A donor in a parabolic dot

The confinement has ω_x = 0.1, ω_y = 0.1 and ω_z = 0.25. In effective atomic units and without spin, H = ½p² + 0.005x² + 0.005y² + 0.03125z² − 1/r. Enclose E, the lowest level with L_z = m = 2 and even parity under z → −z, in the 3D continuum.

Bounds, including intermediate ones, are rounded outwards (lower ones down, upper ones up). Gaps and percentages come from the printed numbers.

Expanded, H = H₀ − 1/r with H₀ = ½p² + 0.005ρ² + 0.03125z², where ρ² = x² + y². Its transverse frequency is 0.1. Its spectrum in the sector starts at E₀ = 3·0.1 + 0.5·0.25 = 0.425.

Dropping the harmonic terms leaves the Coulomb level n = 3, so E ≥ −1/18. The tangent 0.005ρ² ≥ 0.1519 − 1.155/ρ² turns |m| = 2 into 1.3 and n into 2.3, so dropping the well in z, E ≥ 0.0573. Giving 0.22p² to the attraction puts its level n = 3 at −(1/18)/0.44. Then H₀ − 0.22p² starts at 0.425·√0.56 ≥ 0.3180. Together, E ≥ 0.1917. From above, the trial function r² e^(−λr) with nℓ = 3d has ⟨H⟩ = 0.5λ² − (1/3)λ + 0.1225/λ², and λ = 0.8 gives E ≤ 0.2448.

To prove E ≥ ε, show that H − ε has no negative eigenvalue. For a share t of the kinetic energy, write H − ε = [t(p² + λ²)/2 − 1/r] + W. The bracket is diagonal in the Sturmians, which are Coulomb functions with the common exponent λ and ⟨1/r⟩ = 1. Its entries are tλn − 1, with n = radial nodes + ℓ + 1, so only the first few are negative. If W ≥ 0, then W ≥ WP(PWP)⁻¹PW for any projector P (Aronszajn), and with P on a few Sturmians that leaves a finite matrix. For one function φ, with w = ⟨s, Wφ⟩ on each Sturmian s, the determinant changes sign, so that one negative eigenvalue is lifted, if ⟨φ, Wφ⟩ + Σw²/(tλn − 1) < 0. Sturmians left out of a table have w = 0.

Take t = 0.3472, λ = 0.9 and ε = 0.2025. Then H₀ − 0.1736p² starts at 0.425·√0.6528 ≥ 0.34338. That is at least ε + tλ²/2 = 0.343116, so W ≥ 0. For the single Sturmian φ with nℓ = 3d,
  Wφ = [1.76256/r − 0.6075 + 0.005ρ² + 0.03125z²]φ.
The table has each operator's element between s and φ at λ = 1. By scaling, w is their sum with the weights −0.6075/0.9 = −0.675, 0.005/0.9³ ≈ 0.0068587 and 0.03125/0.9³ ≈ 0.042867, plus 1.76256 for s = φ.
s (nℓ) | overlap | ρ² | z² | w | tλn − 1 | w²/(tλn − 1)
3d | 3 | 36 | 6 | 0.24168 | −0.06256 | −0.93365
4d | −√6/2 | −18√6 | −3√6 | 0.20929 | 0.24992 | 0.17527
5d | 0 | 36√21/7 | 6√21/7 | 0.33002 | 0.5624 | 0.19366
5g | 0 | −30√7/7 | 30√7/7 | 0.40830 | 0.5624 | 0.29642
6d | 0 | −9√14/7 | −3√14/14 | −0.067365 | 0.87488 | 0.0051870
6g | 0 | 3√70/7 | −3√70/7 | −0.12911 | 0.87488 | 0.019053
The last column and ⟨φ, Wφ⟩ = 0.24168 add up to −0.0024 < 0. That lifts the bracket's only negative entry, so E ≥ 0.2025.

A mixture φ = Σ c·s does better, at t = 0.3, λ = 1 and ε = 0.204. Then H₀ − 0.15p² starts at 0.425·√0.7 ≥ 0.35558. That covers ε + tλ²/2 = 0.354. With ⟨X⟩ for ⟨s, Xφ⟩ at λ = 1,
  w = ⟨s, Wφ⟩ = 0.7·n·c − 0.704⟨1⟩ + 0.005⟨ρ²⟩ + 0.03125⟨z²⟩.
s (nℓ) | c | ⟨1⟩ | ⟨ρ²⟩ | ⟨z²⟩ | w | tλn − 1 | w²/(tλn − 1)
3d | 15 | 48.674 | 660.04 | 96.779 | 3.558 | −0.1 | −126.6
4d | −3 | −28.50 | −893.1 | −121.8 | 3.392 | 0.2 | 57.53
5d | −1 | 0.6125 | 493.2 | 53.33 | 0.2014 | 0.5 | 0.081
5g | −1 | −5.0000 | −313.35 | 148.35 | 3.089 | 0.5 | 19.08
6d | 0 | 2.449 | −34.17 | 11.98 | −1.521 | 0.8 | 2.892
6g | 0 | 1.5811 | 166.70 | −10.170 | −0.5974 | 0.8 | 0.4461
7d | 0 | 0 | −72.974 | −18.055 | −0.9291 | 1.1 | 0.7848
7g | 0 | 0 | −20.10 | −46.64 | −1.558 | 1.1 | 2.207
7i | 0 | 0 | 49.95 | −49.95 | −1.311 | 1.1 | 1.562
8d | 0 | 0 | 21.55 | 4.426 | 0.2461 | 1.4 | 0.043
8g | 0 | 0 | −4.365 | 15.49 | 0.4622 | 1.4 | 0.15
8i | 0 | 0 | −13.35 | 13.35 | 0.3504 | 1.4 | 0.088
Here Σ cw = 39.90 and the last column sums to −41.74. Their total is negative, so E ≥ 0.204.

Now P takes all Sturmians with n ≤ N. The upper bound is Rayleigh–Ritz's in the same shells, with its own λ, and both are checked in interval arithmetic.
N | functions | λ | t | lower | upper | gap/binding | seconds, given λ
3 | 1 | 0.95 | 0.325 | 0.2025 | 0.245 | 0.19 | 0.009
4 | 2 | 0.8 | 0.396 | 0.2035 | 0.232 | 0.13 | 0.009
5 | 4 | 1 | 0.3006 | 0.20505 | 0.2105 | 0.025 | 0.01
7 | 9 | 1 | 0.3003 | 0.205340 | 0.20605 | 0.0032 | 0.01
9 | 16 | 1.2 | 0.232 | 0.205411 | 0.205475 | 2.9e-4 | 0.02
12 | 30 | 1.5 | 0.163 | 0.2054308 | 0.2054344 | 1.6e-5 | 0.02
16 | 56 | 2 | 0.09899 | 0.205433011 | 0.205433088 | 3.5e-7 | 0.03
The binding energy obeys 0.219566912 ≤ E₀ − E ≤ 0.219566989, and relative gaps use its lower end. The earlier lower bounds fall short of the best upper one by 119% (free atom), 67% (tangent), 6.3% (shared kinetic energy), 1.3% (one-function projection) and 0.65% (mixture).

Keeping only the lowest angular momenta, at N = 12 and the same λ, with t searched afresh:
max ℓ | its weight in ψ at N = 16 (uncertified) | lower | upper
2 | 0.95602 | 0.2022 | 0.227
4 | 0.04166 | 0.20531 | 0.2073
6 | 0.00220 | 0.205424 | 0.20558
8 | 1.2e-4 | 0.2054298 | 0.205444

The best Ritz function's moments (uncertified), with the first trial's in brackets, are ⟨1/r⟩ ≈ 0.242 (0.267), ⟨ρ²⟩ ≈ 21.2 (18.8) and ⟨z²⟩ ≈ 1.82 (3.13).

Varying a factor on the confining frequencies:
factor | E₀ | binding at least | at most
0.3 | 0.1275 | 0.13140 | 0.13141
0.7 | 0.2975 | 0.18741 | 0.18743
1 | 0.425 | 0.21956 | 0.21957
1.4 | 0.595 | 0.25580 | 0.25583

The sector's lowest level of H + gρ² is concave in g, and its slope is the mean ⟨ρ²⟩. So the chords between lower bounds at ±g and E ≤ 0.205433088 enclose that mean.
g | lower at g | lower at −g | mean ≥ | ≤
0.002 | 0.245109935 | 0.158924350 | 19.8 | 23.3
0.0001 | 0.207549545 | 0.203300049 | 21.16 | 21.34
0.00002 | 0.205857607 | 0.205007731 | 21.225 | 21.268